Weighted clusters for the SU(3) Heisenberg model on the J₁–J₂ face-centred cubic lattice, J = (1, 0.5)

SU(3) spins, each with three colours, sit on the infinite J₁–J₂ face-centred cubic lattice. Its 3D cell has one site (A), and A(1,0,0) is A shifted by (1,0,0) cells. Each cell's nine bonds form two symmetry classes:
class 1, J₁ = 1: A–A(1,0,0), A–A(0,1,0), A–A(0,0,1), A–A(1,−1,0), A–A(1,0,1), A–A(0,1,1) (first neighbours, making a connected net)
class 2, J₂ = 0.5: A–A(1,1,1), A–A(1,−1,1), A–A(1,−1,−1) (second neighbours, making separate nets)
H = Σ J Pᵢⱼ counts each bond once. Pᵢⱼ swaps two sites' colours. Bound the ground-state energy per site, e.

Bounds are rounded outwards (lower ones down, upper ones up), and a tiny safety margin can shift even round values. Gaps and percentages come from the printed numbers.

Let p₁, p₂ be the means of ⟨P⟩ over each class. Then e = 6p₁ + 1.5 p₂. The contents of Young diagrams with at most three rows show 12p₁ ≥ −2 on a twelve-arm star and 12p₁ + 6p₂ ≥ −2 on an 18-arm star. Multiplying by 0.25 and 0.25 and summing gives e ≥ −1.0000.

Any state bounds e from above. These repeat a unit along the given cell vectors, perhaps with commuting or disjoint gates on top, so that interval arithmetic can evaluate them on the infinite lattice.
optimized unit | repeated by | e ≤
three unentangled spins | (1,0,0) (1,−1,1) (0,1,2) | 1.5 + 10⁻⁶
one 9-site cluster | (1,0,2) (1,0,−1) (1,−3,−1) | 1.0234
one 9-site cluster joined by three 3-site gates | (2,−1,0) (1,2,1) (1,0,2) | 0.9961

For Anderson's cluster bound, spread one cell's total couplings, 6 for p₁ and 1.5 for p₂, over the matching terms in a cluster, to make an operator W. Averaged over its symmetry copies, ⟨W⟩ = e in the ground state, so e ≥ λ for its lowest eigenvalue λ. The weights can be tuned, and other terms added with weights that cancel over equivalent places, since neither changes that average. These are five of 38 clusters tried with tuned weights, each the best trade-off of bound and simplicity in its size range, except IV, picked as a weaker contrast:
I, a 5-site simplex: A, A(1,0,0), A(0,0,−1), A(1,−1,0), A(0,−1,−1)
II, a class-1 tetrahedron with three of its 36 neighbours: A, A(1,0,0), A(0,1,0), A(0,0,−1), A(−1,1,0), A(−1,0,−1), A(−1,1,−1)
III, a 5-site simplex with four of its 38 neighbours: A, A(1,0,0), A(0,0,−1), A(1,−1,0), A(0,−1,−1), A(1,−1,−1), A(0,−1,0), A(−1,0,−1), A(−1,0,0)
IV, a class-2 square with five of its 49 neighbours: A, A(1,1,1), A(2,0,0), A(1,−1,−1), A(1,0,0), A(0,1,1), A(0,−1,−1), A(2,1,1), A(2,−1,−1)
V, a 6-site simplex with five of its 38 neighbours: A, A(1,0,0), A(0,0,−1), A(1,−1,0), A(0,−1,−1), A(1,−1,−1), A(−1,−2,−2), A(−1,−1,−1), A(0,−2,−1), A(−1,−1,−2), A(0,−2,−2)

The table has certified lower bounds on e, with the number of free weights in brackets. The gap is from a row's best bound to the best trial state's energy, relative to 1.5039, that state's depth below the infinite-temperature energy 2.5.
cluster | sites | bonds by class | equal weights | tuned weights | added pair terms | added three-site terms | gap | seconds
I | 5 | 8+2 | −1.5001 | −1.5001 (1) | none free | −1.5001 (2) | 166% | 0.1
II | 7 | 15+3 | −1.4276 | −1.3568 (3) | none free | −1.0705 (8) | 137% | 0.3
III | 9 | 21+5 | −1.2104 | −0.6849 (16) | −0.6848 (19) | −0.5928 (59) | 106% | 3
IV | 9 | 12+8 | −2.6784 | −2.0657 (2) | −2.0587 (3) | −2.0202 (9) | 201% | 1
V | 11 | 24+10 | −1.4231 | −0.5001 (4) | none free | not run | 99% | 6
On V, tuned weights close 38% of the gap from −1.4231 and added pair terms none. The 7 sites of II beat the 9 of IV by 0.9497.

Number the sites of V from 1 to 11. Each row's terms share its weight evenly.
for | terms | equal weight | mean in a ground state of that W | tuned weight
p₁ | 1–2, 2–3, 2–4, 2–6, 7–8, 7–9, 7–10, 7–11 | 2 | −0.492 | 1
p₁ | 1–3, 1–4, 3–6, 4–6, 8–9, 8–10, 9–11, 10–11 | 2 | −0.436 | 1
p₁ | 1–5, 3–5, 4–5, 5–6, 5–8, 5–9, 5–10, 5–11 | 2 | −0.195 | 4
p₂ | 1–6, 3–4, 8–11, 9–10 | 0.6 | 0.977 | 0.5
p₂ | 1–8, 3–10, 4–9, 6–11 | 0.6 | 0.006 | 0
p₂ | 2–5, 5–7 | 0.3 | 0.780 | 1
Equal weights let p₁ be −0.492 on 1–2 but −0.195 on the equivalent 1–5. Tuning gives these two terms the weights 0.13 and 0.50, and both means become −0.175 in a mixture of the tuned W's lowest states. For the Young diagrams [4,4,3], [5,4,2], [5,5,1], [6,4,1], [5,3,3], W's lowest levels are −0.5000, −0.5000, −0.5000, −0.5000, −0.2500, and no other sector goes below the least of them. With these rounded weights, interval Cholesky factorization proves W ≥ −0.5001, so e ≥ −0.5001.

So −0.5001 ≤ e ≤ 0.9961, which is 0.5039 to 2.0001 below the unentangled state's 1.5.
uncertified mean | optimum of cluster V | best trial state | difference × coefficient in e
p₁ | −0.1715 | 0.0795 | 1.5060
p₂ | 0.3525 | 0.3461 | −0.0096
The last column adds up to 1.4964, which differs from cluster V's gap of 1.4962 owing to rounding.

Retuning cluster III, without added terms, at other values of J₂ gives these bounds, beside its uncertified means:
J₂ | e ≥ | p₁ | p₂
−0.1 | −1.4889 | −0.21 | 0.82
0.1 | −1.0630 | −0.21 | 0.60
0.3 | −0.7511 | −0.19 | 0.40
0.7 | −0.9268 | 0.03 | −0.52
0.9 | −1.2817 | 0.08 | −0.66
1.3 | −2.1873 | 0.18 | −0.84